TM gap above band 7 of a hexagonal photonic crystal of round rods, with plane group p3

Light in the plane of an infinite crystal obeys −∇²E = (2πν)² εE, for the field perpendicular to the plane, where ν is 1 over the vacuum wavelength. The cell is spanned by two unit vectors 120° apart. With centres in fractional coordinates, ε = 4 in discs of radius 0.08 centred at (0.2, 0.15), (0.85, 0.05) and (0.95, 0.8); ε = 4 in discs of radius 0.04 centred at (0.1, 0.6), (0.4, 1/2) and (1/2, 0.9); and ε = 1 elsewhere. Bound max ν₇(k) and min ν₈(k) over the Brillouin zone.

Bounds, including that on |k|, are rounded outwards (lower ones down, upper ones up). So are the percentages that bound gap/midgap, which come from the printed bounds on ν.

Wave vectors are listed in the reciprocal basis, so exp(2πi G·r) is periodic for integers G = (h, j), and |G|² = (4/3)[h² + hj + j²]. The discs fill f = 3×π×0.08²/(√3/2) ≈ 0.06965 and 3×π×0.04²/(√3/2) ≈ 0.01741 of the cell. So ε has mean 1.261 and Fourier coefficients 3 × Σ f F S, where F = 2J₁(x)/x at x = 2π|G| × radius, and S is the mean of exp(−2πi G·r) over the centres. These are the first few, with each entry calculated from unrounded values:

G | G² | x | F | S | coefficient
(1, 0) | 4/3 | 0.58, 0.29 | 0.958, 0.990 | 0.616 + 0.056i, −0.333 − 0.392i | 0.106 − 0.009i
(1, 1) | 4 | 1.01, 0.50 | 0.879, 0.969 | 0.074 + 0.260i, −0.103 + 0.317i | 0.008 + 0.064i
(2, 0) | 16/3 | 1.16, 0.58 | 0.841, 0.958 | −0.103 + 0.317i, 0.539 | 0.009 + 0.056i
(1, 2) | 28/3 | 1.54, 0.77 | 0.733, 0.928 | −0.333 + 0.206i, −0.476 − 0.830i | −0.074 − 0.009i
(2, 1) | 28/3 | 1.54, 0.77 | 0.733, 0.928 | −0.420 + 0.753i, 0.270 + 0.196i | −0.051 + 0.125i
(3, 0) | 12 | 1.74, 0.87 | 0.666, 0.908 | −0.391 + 0.569i, −0.333 − 0.634i | −0.070 + 0.049i
(2, 2) | 16 | 2.01, 1.01 | 0.573, 0.879 | −0.333 + 0.634i, −0.064 + 0.438i | −0.043 + 0.096i

Write [g] for a function's matrix in the kept plane waves. Ritz's method, with [ε], gives upper bounds. By Cauchy–Schwarz, multiplication by a positive g is at least the operator that is [1/g]⁻¹ on those waves and 0 on the rest. Apply that to g = c − ε, with a constant c > 4. The omitted waves then decouple and see ε = c. So replacing [ε] by c − [1/g]⁻¹ gives lower bounds, so long as each omitted wave has |k + G|² ≥ cν².

Symmetry and time reversal leave 1/6 of the zone, a triangle with corners Γ = (0, 0), K′ = (2/3, −1/3) and K = (1/3, 1/3). There |k| ≤ 0.6667, so c = (least omitted |G| − 0.6667)²/1.68², rounded down, serves up to ν = 1.68. Where a coarse search puts the edges:

waves | next G² | c | ν₇ at M = (1/2, 0) | ν₈ at M = (1/2, 0) | time
13 | 16/3 | 0.956 | ≤ 1.402, no lower bound | ≤ 1.484, no lower bound | 4 ms
43 | 52/3 | 4.33 | [1.170, 1.386] | [1.288, 1.477] | 13 ms
121 | 48 | 13.8 | [1.360, 1.376] | [1.4624, 1.4699] | 73 ms
349 | 388/3 | 40.6 | [1.3703, 1.3722] | [1.4671, 1.4683] | 1.0 s

With 349 waves, the symmetry points and corners have:

k | vacuum ν² | ν₇ | ν₈
Γ | 0, 4/3 (×6), 4 (×6) | [1.127, 1.128] | [1.572, 1.575]
M = (1/2, 0) | 1/3 (×2), 1 (×2), 7/3 (×4) | [1.370, 1.373] | [1.467, 1.469]
K′ | 4/9 (×3), 16/9 (×3), 28/9 (×6) | [1.367, 1.370] | [1.549, 1.551]

The quadratic form is convex in k. So on a triangle, the top Ritz value in the centre's seven lowest states is greatest at a corner, and bounds ν₇ from above. Five triangles give ν₇ ≤ 1.4540:

corners | its ν there
Γ, (1/3, −1/6), (1/6, 1/6) | 1.1319, 1.3441, 1.3436
(1/6, 1/6), (1/3, −1/6), (1/3, 1/12) | 1.3381, 1.3453, 1.3902
(1/6, 1/6), (1/3, 1/12), K | 1.3925, 1.3766, 1.4158
(1/3, −1/6), (1/2, 0), K | 1.4396, 1.3906, 1.4540
(1/3, −1/6), K′, (1/2, 0) | 1.4150, 1.4078, 1.4026

For ν₈, take the lower-bound form, replace it by its tangent in k at the centre, and add a large penalty, of rank seven, on its own seven lowest states there. The least eigenvalue is then at most ν₈², and concave in k, so it's least at a corner. Five triangles give ν₈ ≥ 1.4036:

corners | its ν there
Γ, (1/3, −1/6), (1/6, 1/6) | 1.5564, 1.4577, 1.4603
(1/6, 1/6), (1/3, −1/6), K | 1.4653, 1.4325, 1.4261
(1/3, −1/6), (1/2, 0), (1/3, 1/12) | 1.4429, 1.4388, 1.4798
(1/3, −1/6), K′, (1/2, 0) | 1.4036, 1.5192, 1.4248
(1/3, 1/12), (1/2, 0), K | 1.4714, 1.4362, 1.5259

Now bisect the worst cell repeatedly, each half keeping its parent's bound if that is better.

triangles | max ν₇ ≤ | min ν₈ ≥ | gap/midgap ≥ | time
1 + 1 | 1.5521 | 1.3030 | not proved | 0.3 s
5 + 5 | 1.4540 | 1.4036 | not proved | 1.8 s
20 + 20 | 1.3869 | 1.4576 | 4.9% | 7.5 s
80 + 80 | 1.3753 | 1.4671 | 6.4% | 32 s
240 + 80 | 1.3736 | 1.4671 | 6.5% | 46 s

So 1.3736 < ν < 1.4671 has no TM mode. Conversely ν₇ ≥ 1.3714 at (7/16, −1/16) and ν₈ ≤ 1.4683 at M = (1/2, 0), which encloses both edges and limits the ratio to 6.9%. Before rounding, the cutoff's uncertainty in those two levels makes up 90% of the enclosures' combined width. Those two Ritz states hold 29% and 13% of their electric energy where ε = 4.

TE modes fill this gap: band 7 runs from below 1.124 at Γ to above 1.588 at K′.

With 151 waves and other sizes:

radius | max ν₇ | min ν₈
0.065, 0.025 | [1.436, 1.454] | [1.497, 1.503]
0.075, 0.035 | [1.382, 1.406] | [1.474, 1.483]
0.085, 0.045 | [1.329, 1.351] | [1.443, 1.454]
0.095, 0.055 | [1.275, 1.294] | [1.401, 1.416]

Raising ε anywhere lowers every frequency, so 1.406 < ν < 1.443 stays free of TM modes even if each radius errs independently by up to 0.005.